Ground-state phase diagram of the 4-state Potts model on the ABC-stacked triangular lattice

The infinite ABC-stacked triangular lattice consists of the integer points (x, y, z) with x − y ≡ z mod 3, with metric R² = x² + xy + y² + 4z². Each site has one of 4 colours s, and H = Σ J δ(sᵢ, sⱼ), counting each pair once, with couplings labelled by symmetry class.

class | R² | example | pairs per site
1 | 3 | (0,0,0) to (1,1,0) | 3
2 | 5 | (0,0,0) to (1,0,1) | 3
4 | 9 | (0,0,0) to (3,0,0) | 3

Bound the ground-state energy per site, E₀, for all real J₁, J₂ and J₄.

With spatial averages P = ⟨δ(sᵢ, sⱼ)⟩, the energy per site is E = 3J₁P₁ + 3J₂P₂ + 3J₄P₄. An inequality that holds in every state of a small cluster can be averaged over all the cluster's symmetry images. That makes it a linear constraint on these moments in any configuration, periodic or not. Below, a, b, c, … are the values on a cluster's sites, in order, and brackets give the classes of their pairs.

On the triangle a (0,0,0), b (3,0,0), c (1,1,0) [ac, bc in class 1; ab in 4], weights 1, 1, −1 give ⟨Σ N²⟩ = 3 − 4P₁ + 2P₄ ≥ 1, or L₁ = 1 − 2P₁ + P₄ ≥ 0. Here N is the total weight of the sites of one colour, and 4 integers with a given sum have the least Σ N² when as equal as possible.
On the triangle a (0,0,0), b (1,1,0), c (1,0,1) [ab in 1; ac, bc in 2], weights 1, 1, −1 give ⟨Σ N²⟩ = 3 + 2P₁ − 4P₂ ≥ 1, or L₂ = 1 + P₁ − 2P₂ ≥ 0.
On the centred triangle a (0,0,0), b (3,0,0), c (1,1,0), d (0,3,0) [ac, bc, cd in 1; ab, ad, bd in 4], weights 1, 1, −1, 1 give ⟨Σ N²⟩ = 4 − 6P₁ + 6P₄ ≥ 1+1, or L₃ = 1 − 3P₁ + 3P₄ ≥ 0.
On the tetrahedron a (2,−1,0), b (0,0,0), c (1,1,0), d (1,0,1) [ab, ac, bc in 1; ad, bd, cd in 2], weights 1, 1, 1, −1 give ⟨Σ N²⟩ = 4 + 6P₁ − 6P₂ ≥ 1+1, or L₄ = 1 + 3P₁ − 3P₂ ≥ 0.
On (0,0,0), (3,0,0), (1,0,1) [ac in 2; bc in a further class 3, with R² = 8; ab in 4], weights 1, −1, 1 give ⟨Σ N²⟩ = 3 + 2P₂ − 2P₄ − 2P₃ ≥ 1, or 1 + P₂ − P₄ − P₃ ≥ 0. On the octahedron a (0,0,0), b (1,1,0), c (−1,2,0), d (1,0,1), e (−1,1,1), f (0,2,1) [ab, ac, bc, de, df, ef in 1; ad, ae, bd, bf, ce, cf in 2; af, be, cd in 3], unit weights give ⟨Σ N²⟩ = 6 + 12P₁ + 12P₂ + 6P₃ ≥ 4+4+1+1, or −2 + 6P₁ + 6P₂ + 3P₃ ≥ 0. Adding these two with weights 3 and 1 cancels P₃ and leaves L₅ = 1 + 6P₁ + 9P₂ − 3P₄ ≥ 0.
On (0,0,0), (3,0,0), (1,0,1) [ac in 2; bc in 3; ab in 4], weights −1, 1, 1 give ⟨Σ N²⟩ = 3 − 2P₂ − 2P₄ + 2P₃ ≥ 1, or 1 − P₂ − P₄ + P₃ ≥ 0. On a (2,−1,0), b (0,0,0), c (−2,1,0), d (0,3,0), e (1,0,1), f (−1,1,1) [ab, bc, ef in 1; ae, be, bf, cf in 2; bd in 4; af, ce, de, df in a further class 5, with R² = 11; ac, ad, cd in a further class 6, with R² = 12], weights 1, 2, 1, −1, −1, −1 give ⟨Σ N²⟩ = 9 + 10P₁ − 12P₂ − 4P₄ − 2P₆ ≥ 1, or 4 + 5P₁ − 6P₂ − 2P₄ − P₆ ≥ 0. On a (2,−1,0), b (0,0,0), c (1,1,0), d (−1,2,0), e (0,−1,1), f (1,0,1), g (2,1,1) [ab, ac, bc, bd, cd, ef, fg in 1; af, be, bf, cf, cg in 2; ae, ag, df in 3; ad in 4; bg, ce, de, dg in 5; eg in 6], weights −2, −1, −1, 1, 1, 2, 1 give ⟨Σ N²⟩ = 13 + 14P₁ − 20P₂ − 4P₄ − 4P₃ + 2P₆ ≥ 1, or 6 + 7P₁ − 10P₂ − 2P₄ − 2P₃ + P₆ ≥ 0. Adding these three with weights 2, 1 and 1 cancels P₃ and P₆ and leaves 12 + 12P₁ − 18P₂ − 6P₄ ≥ 0, or L₆ = 2 + 2P₁ − 3P₂ − P₄ ≥ 0.

These, with the obvious P₁ ≥ 0, P₂ ≥ 0, P₄ ≥ 0 and 1 − P₄ ≥ 0, enclose a polytope with 13 vertices. As E is linear, its least value at a vertex bounds E₀ from below.

vertex | k with Lₖ = 0 | P₁ | P₂ | P₄ | E
I | 1, 2, 6 | 1 | 1 | 1 | 3J₁ + 3J₂ + 3J₄
II | 1 | 1 | 0 | 1 | 3J₁ + 3J₄
III | 2, 3, 4 | 1/3 | 2/3 | 0 | J₁ + 2J₂
IV | 3 | 1/3 | 0 | 0 | J₁
V | 4, 6 | 0 | 1/3 | 1 | J₂ + 3J₄
VI | 1, 2, 3 | 2/3 | 5/6 | 1/3 | (4J₁ + 5J₂ + 2J₄)/2
VII | 2, 4, 6 | 1/3 | 2/3 | 2/3 | J₁ + 2J₂ + 2J₄
VIII | 4 | 0 | 1/3 | 0 | J₂
IX | 5 | 0 | 0 | 1/3 | J₄
X | – | 0 | 0 | 0 | 0
XI | 1, 3 | 2/3 | 0 | 1/3 | 2J₁ + J₄
XII | 5 | 1/3 | 0 | 1 | J₁ + 3J₄
XIII | 5 | 0 | 2/9 | 1 | (2J₂ + 9J₄)/3

Periodic structures realize these:
I: colour 1 everywhere.
II: colour 1 where z ≡ 0 mod 2; otherwise colour 2 (2-site cell).
III: colour 1 where x + 2y − z ≡ 0 mod 9; colour 2 for 3; otherwise colour 3 (3-site cell).
IV: colour 1 where 4x + 2y − z ≡ 0 mod 9; colour 2 for 3; otherwise colour 3 (3-site cell).
V: colour 1 where y ≡ 0 mod 3; colour 2 for 2; otherwise colour 3 (3-site cell).
VI: colour 1 where x + 2y − z ≡ 0, 1 mod 4; otherwise colour 2 (4-site cell).
VII: colour 1 where y ≡ 0, 1 mod 4; otherwise colour 2 (4-site cell).
VIII: colour 1 at (0,0,0); colour 2 at (0,2,1); colour 3 at (1,1,0); otherwise colour 4, with periods (1,0,1), (3,−2,−1), (1,2,−1) (4-site cell).
IX: colour 1 where y + 2z ≡ 0 mod 4; colour 2 for 3; colour 3 for 2; otherwise colour 4 (4-site cell).
X: colour 1 at (0,0,0); colour 2 at (1,1,0); colour 3 at (0,1,2); otherwise colour 4, with periods (2,0,−1), (2,−2,1), (0,2,1) (4-site cell).
XI: colour 1 where 2x + y + 7z ≡ 0, 3 mod 18; colour 2 for 12, 15; otherwise colour 3 (6-site cell).
XII: colour 1 where 2x + z ≡ 0 mod 6; colour 2 for 1; colour 3 for 2, 4; otherwise colour 4 (6-site cell).
XIII: colour 1 where 2x + z ≡ 0 mod 6; colour 2 for 5; colour 3 for 2, 3; otherwise colour 4 (6-site cell).

As all 13 are realized, the bound is always exact. A realized vertex is a ground state wherever no adjacent vertex (in brackets) is lower, for example:
VII: 2J₁ + J₂ + J₄ ≥ 0 (I), J₄ ≤ 0 (III), J₄ ≥ J₁ + J₂ (V).
VIII: J₁ + J₂ ≥ 0 (III), J₄ ≥ 0 (V), J₂ ≤ 0 (X).
IX: J₄ ≤ 0 (X), J₁ + 2J₄ ≥ 0 (XII), J₂ + 3J₄ ≥ 0 (XIII).
X: J₁ ≥ 0 (IV), J₂ ≥ 0 (VIII), J₄ ≥ 0 (IX).
XI: J₁ + 2J₄ ≥ 0 (II), J₁ + J₄ ≤ 0 (IV), J₂ ≥ 0 (VI).
XII: J₁ ≥ 0 (II), J₁ + 2J₄ ≤ 0 (IX), 2J₂ ≥ 3J₁ (XIII).
XIII: J₂ ≥ 0 (V), J₂ + 3J₄ ≤ 0 (IX), 3J₁ ≥ 2J₂ (XII).

The last table starts from the box in which each moment has its own range, and admits the Lₖ by cluster size. It counts the region's vertices and those that a structure realizes. The searches whose results were kept took 0.2 s.

inequalities | vertices | realized | relative volume
none | 8 | 3 | 2.18
up to 3 sites | 8 | 3 | 1.14
up to 4 sites | 11 | 9 | 1.03
up to 6 sites | 13 | 12 | 1.01
up to 7 sites | 13 | 13 | 1.00